Onsager's bound for Ta⁹⁺

In atomic units and in the continuum, 64 electrons around a fixed charge 73 have H = Σ (pᵢ²/2 − 73/rᵢ) + Σ 1/rᵢⱼ, with 2016 pairs. Bound the lowest energy E.

Final and intermediate bounds are rounded outwards (lower ones down, upper ones up), with their coefficients rounded in the safe direction. Gaps and percentages come from the printed numbers.

1. Bare shells. The repulsion is positive and can be dropped. The levels −5329/(2n²), with 2n² places each, fill as 2, 8, 18, 32, 4, so E ≥ −(5329/2)·(2 + 8/4 + 18/9 + 32/16 + 4/25) ≥ −21750.

2. Screened shells. Let v = δ/(e^(δr) − 1). Lowering the centrifugal 1/r² to v² + δv makes −73v solvable (Eckart), with levels −(73/n − nδ/2)²/2 for all ℓ < n. Once n²δ ≥ 146 a level counts as 0, which is higher. Their filled sum is at least
S = −(73 − δ/2)² − 4(73/2 − δ)² − 9(73/3 − 3δ/2)² − 16(73/4 − 2δ)² = −21316 + 2190δ − 177δ²/2, if δ ≥ 5.84, which unbinds n = 5 and leaves 4 of the 64 at zero energy.
A cloud with potential Q(1/r − v) turns p²/2 − 73/r into Q/73 of the screened operator plus 1 − Q/73 of the bare one, and each is filled separately.

3. Onsager's inequality. The kernel (1 − e^(−μr))/r < 1/r is positive definite, and completing its square about a potential u(r)/r with u(0) = 0 gives Σ 1/rᵢⱼ ≥ Σ u(rᵢ)/rᵢ − ½∫(u′² + u″²/μ²)dr − 32μ. For u = Q(1 − rv) the integral term is Q²(δ + δ³/(5μ²))(15 − π²)/36, and (15 − π²)/36 < 1/7. The best μ/δ is near (Q²/560)^(1/3). Here and below, the rows show the best Q from a scan of integers, and a few others.
Q = 32, μ = 1.2δ: E ≥ (32/73)S − (41/73)·21750 − (1024/7 + 1024/(35·1.2²) + 64·1.2/2)δ ≥ −21560 + 754.9δ − 38.80δ², at least −17890 for δ = 9.7.
Q = 48, μ = 1.6δ: E ≥ (48/73)S − (25/73)·21750 − (2304/7 + 2304/(35·1.6²) + 64·1.6/2)δ ≥ −21470 + 1033δ − 58.20δ², at least −16890 for δ = 8.9.
Q = 64, μ = 1.9δ: E ≥ (64/73)S − (9/73)·21750 − (4096/7 + 4096/(35·1.9²) + 64·1.9/2)δ ≥ −21370 + 1241δ − 77.59δ², at least −16410 for δ = 8.
Q = 73, μ = 2.1δ: E ≥ S − (5329/7 + 5329/(35·2.1²) + 64·2.1/2)δ ≥ −21320 + 1326δ − 88.5δ², at least −16360 for δ = 7.5.

4. A trial state. For this bound, take the filling 1s² 2p⁶ 2s² 3d¹⁰ 3s² 3p⁶ 4f¹⁴ 4s² 4p⁶ 4d¹⁰ 5g⁴, which needn't be the atom's own. Average over determinants and drop exchange. By Newton's theorem each pair repels by at most ⟨1/r⟩ of its later member, so each subshell sees a point charge Z* and can be hydrogenic. Within a nodeless one there is a further factor 1 − C(4n, 2n)/16ⁿ, at most 5/8 for 1s, 0.73 for 2p, 0.78 for 3d, 0.81 for 4f and 0.83 for 5g. Some combination of hydrogenic 3d and 4d is orthogonal to the 3d already chosen, and serves as 4d with energy at most −Z*²/32; likewise for 2s, 3s, 3p, 4s and 4p.
1s²: Z* = 73 − 5/16 = 72.6875, energy −2·72.6875²/2 ≤ −5283
2p⁶: Z* = 73 − 2 − 2.5·0.73 = 69.175, energy −6·69.175²/8 ≤ −3588
2s²: Z* = 73 − 8 − 0.5 = 64.5, energy −2·64.5²/8 ≤ −1040
3d¹⁰: Z* = 73 − 10 − 4.5·0.78 = 59.49, energy −10·59.49²/18 ≤ −1966
3s²: Z* = 73 − 20 − 0.5 = 52.5, energy −2·52.5²/18 ≤ −306
3p⁶: Z* = 73 − 22 − 2.5 = 48.5, energy −6·48.5²/18 ≤ −784
4f¹⁴: Z* = 73 − 28 − 6.5·0.81 = 39.735, energy −14·39.735²/32 ≤ −690
4s²: Z* = 73 − 42 − 0.5 = 30.5, energy −2·30.5²/32 ≤ −58
4p⁶: Z* = 73 − 44 − 2.5 = 26.5, energy −6·26.5²/32 ≤ −131
4d¹⁰: Z* = 73 − 50 − 4.5 = 18.5, energy −10·18.5²/32 ≤ −106
5g⁴: Z* = 73 − 60 − 1.5·0.83 = 11.755, energy −4·11.755²/50 ≤ −11
The sum is −13963, and rounding up, E ≤ −13960.

Result: −16360 ≤ E ≤ −13960. Relative to the trial state's total binding, 13960, the gaps are 55.8% (no repulsion) and 17.2% (Onsager). Screening with Q = 73 closes 69.2% of the first gap.

Uncertified slack: at Q = 73 and δ = 7.5 the true one-particle levels are 1s² −2398, 2s² −421, 2p⁶ −416, 3s² −86, 3p⁶ −81, 3d¹⁰ −73, 4s² −5.3, 4p⁶ −2.7, with 28 left near zero. They sum to about −9549, against S ≈ −9869, so step 2 loses 320. A numerical mean field with exchange gives −14777, which is 817 below the trial bound. That leaves 1263 of the gap 2400 to Onsager's step and that estimate's own error.

Second case. Onsager's bound for Bi¹⁹⁺. 64 electrons around a fixed charge 83 have H = Σ (pᵢ²/2 − 83/rᵢ) + Σ 1/rᵢⱼ, with 2016 pairs.

1. Bare shells. The levels −6889/(2n²), with 2n² places each, fill as 2, 8, 18, 32, 4, so E ≥ −(6889/2)·(2 + 8/4 + 18/9 + 32/16 + 4/25) ≥ −28110.

2. Screened shells. Their filled sum is at least
S = −(83 − δ/2)² − 4(83/2 − δ)² − 9(83/3 − 3δ/2)² − 16(83/4 − 2δ)² = −27556 + 2490δ − 177δ²/2, if δ ≥ 6.64, which unbinds n = 5 and leaves 4 of the 64 at zero energy.

3. Onsager's inequality. The kernel (1 − e^(−μr))/r < 1/r is positive definite, and completing its square about a potential u(r)/r with u(0) = 0 gives Σ 1/rᵢⱼ ≥ Σ u(rᵢ)/rᵢ − ½∫(u′² + u″²/μ²)dr − 32μ. The best μ/δ is near (Q²/560)^(1/3).
Q = 32, μ = 1.2δ: E ≥ (32/83)S − (51/83)·28110 − (1024/7 + 1024/(35·1.2²) + 64·1.2/2)δ ≥ −27900 + 754.9δ − 34.13δ², at least −23730 for δ = 11.
Q = 48, μ = 1.6δ: E ≥ (48/83)S − (35/83)·28110 − (2304/7 + 2304/(35·1.6²) + 64·1.6/2)δ ≥ −27790 + 1033δ − 51.19δ², at least −22580 for δ = 10.
Q = 64, μ = 1.9δ: E ≥ (64/83)S − (19/83)·28110 − (4096/7 + 4096/(35·1.9²) + 64·1.9/2)δ ≥ −27690 + 1241δ − 68.25δ², at least −22050 for δ = 9.1.
Q = 74, μ = 2.1δ: E ≥ (74/83)S − (9/83)·28110 − (5476/7 + 5476/(35·2.1²) + 64·2.1/2)δ ≥ −27620 + 1335δ − 78.91δ², at least −21980 for δ = 8.5.

4. A trial state.
1s²: Z* = 83 − 5/16 = 82.6875, energy −2·82.6875²/2 ≤ −6837
2p⁶: Z* = 83 − 2 − 2.5·0.73 = 79.175, energy −6·79.175²/8 ≤ −4701
2s²: Z* = 83 − 8 − 0.5 = 74.5, energy −2·74.5²/8 ≤ −1387
3d¹⁰: Z* = 83 − 10 − 4.5·0.78 = 69.49, energy −10·69.49²/18 ≤ −2682
3s²: Z* = 83 − 20 − 0.5 = 62.5, energy −2·62.5²/18 ≤ −434
3p⁶: Z* = 83 − 22 − 2.5 = 58.5, energy −6·58.5²/18 ≤ −1140
4f¹⁴: Z* = 83 − 28 − 6.5·0.81 = 49.735, energy −14·49.735²/32 ≤ −1082
4s²: Z* = 83 − 42 − 0.5 = 40.5, energy −2·40.5²/32 ≤ −102
4p⁶: Z* = 83 − 44 − 2.5 = 36.5, energy −6·36.5²/32 ≤ −249
4d¹⁰: Z* = 83 − 50 − 4.5 = 28.5, energy −10·28.5²/32 ≤ −253
5g⁴: Z* = 83 − 60 − 1.5·0.83 = 21.755, energy −4·21.755²/50 ≤ −37
The sum is −18904, and rounding up, E ≤ −18900.

Result: −21980 ≤ E ≤ −18900. Relative to the trial state's total binding, 18900, the gaps are 48.7% (no repulsion) and 16.3% (Onsager). Screening with Q = 74 closes 66.6% of the first gap.

Uncertified slack: at Q = 74 and δ = 8.5 the true one-particle levels are 1s² −3138, 2s² −579, 2p⁶ −574, 3s² −140, 3p⁶ −135, 3d¹⁰ −125, 4s² −27, 4p⁶ −24, 4d¹⁰ −17, 5s² −6.7, 5p⁶ −5.7, 4f¹⁰ −5.0. They sum to about −13684, against (74/83)S − (9/83)·28110 ≈ −14447, so step 2 loses 763. A numerical mean field with exchange gives −19966, which is 1066 below the trial bound. That leaves 1251 of the gap 3080 to Onsager's step and that estimate's own error.